The one-dimensional soft-Coulomb model of H₄⁺

Three electrons on a continuous line repel by w(r) = 1/√(r² + 2.25), in atomic units. Fixed nuclei of charges 1, 1, 1 and 1 at x = −3, −1, 1 and 3 attract each with v(x) = −1/√((x + 3)² + 2.25) − 1/√((x + 1)² + 2.25) − 1/√((x − 1)² + 2.25) − 1/√((x − 3)² + 2.25). E is the lowest doublet, and E′ the lowest quartet. Nuclear repulsion is not included.

Bounds, including those on v and orbital energies, are rounded outwards (lower ones down, upper ones up). Gaps come from the printed numbers.

Cutting the line at ±13 with Neumann conditions can only lower E, and v ≥ −0.315 outside. With one, two or three electrons out there, their repulsion dropped and the rest bounded as below, the energy is at least −2.760 − 0.315 = −3.075, −1.599 − 2 × 0.315 = −2.229 or −3 × 0.315 = −0.945. So a lower bound for |x| < 13 holds on the whole line, up to −3.075.

At the nuclei, v(1) = −1/√18.25 − 1/√6.25 − 2/3 − 1/√6.25 = −1.701 and v(3) = −1/√38.25 − 1/√18.25 − 1/√6.25 − 2/3 = −1.462. Inside the cuts, orbitals 1 to 5 have energies of at least −1.599, −1.353, −1.095, −0.848, −0.645. Dropping w gives E ≥ −2 × 1.599 − 1.353 = −4.551.

A preliminary trial state gives E ≤ −3.45. Bazley's inequality w ≥ P[P(w + c)⁻¹P]⁻¹P − c holds for any projection P and shift c > 0. If P keeps the orbital products with energy under the cutoff −3.45 + 3c, all others stay at or above −3.45, and a finite matrix gives the bound. Projected singly, the pairs in the orbitals (1,1,2), even or odd under exchange, would trade means for harmonic means:
pair | number | ⟨w⟩ | 1/⟨1/(w + 0.05)⟩ − 0.05
(1,1) even | 1 | 0.479 | 0.433
(1,2) odd | 1.5 | 0.398 − 0.086 ≈ 0.312 | 0.284
(1,2) even | 0.5 | 0.398 + 0.086 ≈ 0.484 | 0.439
First order is about −4.551 + 0.479 + 1.5 × 0.312 + 0.5 × 0.484 ≈ −3.362. The cutoff −3.3 keeps 29 doublets and gives −3.463. The best trial state's main configurations in the first eight orbitals have these uncertified weights.
orbitals | energy | in that matrix's lowest state | in the best trial state
(1,1,2) | −2 × 1.599 − 1.353 = −4.551 | 0.8205 | 0.8115
(1,2,3) | −1.599 − 1.353 − 1.095 = −4.047 | 0.1155 | 0.1194
(1,1,4) | −2 × 1.599 − 0.848 = −4.046 | 0.0588 | 0.0613
(1,3,4) | −1.599 − 1.095 − 0.848 = −3.542 | 0.0022 | 0.0027
(2,3,3) | −1.353 − 2 × 1.095 = −3.543 | 0.0013 | 0.0015
(2,2,4) | −2 × 1.353 − 0.848 = −3.554 | 0.0009 | 0.0010
(1,2,5) | −1.599 − 1.353 − 0.645 = −3.597 | 0.0007 | 0.0008
all others | – | 0.0001 | 0.0018

Rayleigh–Ritz with walls at ±13 gives upper bounds, and gaps are relative to w's effect, 1.09.
c | cutoff | Neumann states | lower | upper | gap | time
0.05 | −3.3 | 29 | −3.4623 | −3.4562 | 0.56% | 40 ms
0.2 | −2.85 | 75 | −3.4596 | −3.4578 | 0.17% | 50 ms
0.5 | −1.95 | 271 | −3.45873 | −3.45839 | 0.031% | 0.14 s
1 | −0.45 | 1038 | −3.458524 | −3.458479 | 0.0041% | 0.96 s
So −3.458524 ≤ E ≤ −3.458479. Removing electrons in turn (the least spin is lowest, by Lieb–Mattis) leaves H₄²⁺ in [−2.75987, −2.75986], costing 0.698609 to 0.698664, then H₄³⁺ in [−1.59813, −1.59812], costing 1.16173 to 1.16175.

The same method encloses the other state.
state | bound without w (inside the cuts) | main orbitals and weight | lower | upper | minus E
lowest quartet | −4.047 | (1,2,3), 89% | −3.206082 | −3.206065 | [0.252397, 0.252459]

Moving the four nuclei gives:
spacings | nuclear repulsion | that plus E | E′ − E
1, 1, 1 | 3w(1) + 2w(2) + w(3) = 2.7622 | [−1.34069, −1.34055] | [0.54920, 0.54952]
1.5, 1.5, 1.5 | 3w(1.5) + 2w(3) + w(4.5) = 2.2213 | [−1.54530, −1.54506] | [0.38411, 0.38446]
2, 2, 2 | 3w(2) + 2w(4) + w(6) = 1.82985501 | [−1.628669, −1.628623] | [0.252397, 0.252459]
2.5, 2.5, 2.5 | 3w(2.5) + 2w(5) + w(7.5) = 1.5429 | [−1.65099, −1.65079] | [0.15913, 0.15940]
3.5, 3.5, 3.5 | 3w(3.5) + 2w(7) + w(10.5) = 1.1615 | [−1.62139, −1.62131] | [0.05838, 0.05853]
So along this path the total has a local minimum between (2, 2, 2) and (3.5, 3.5, 3.5).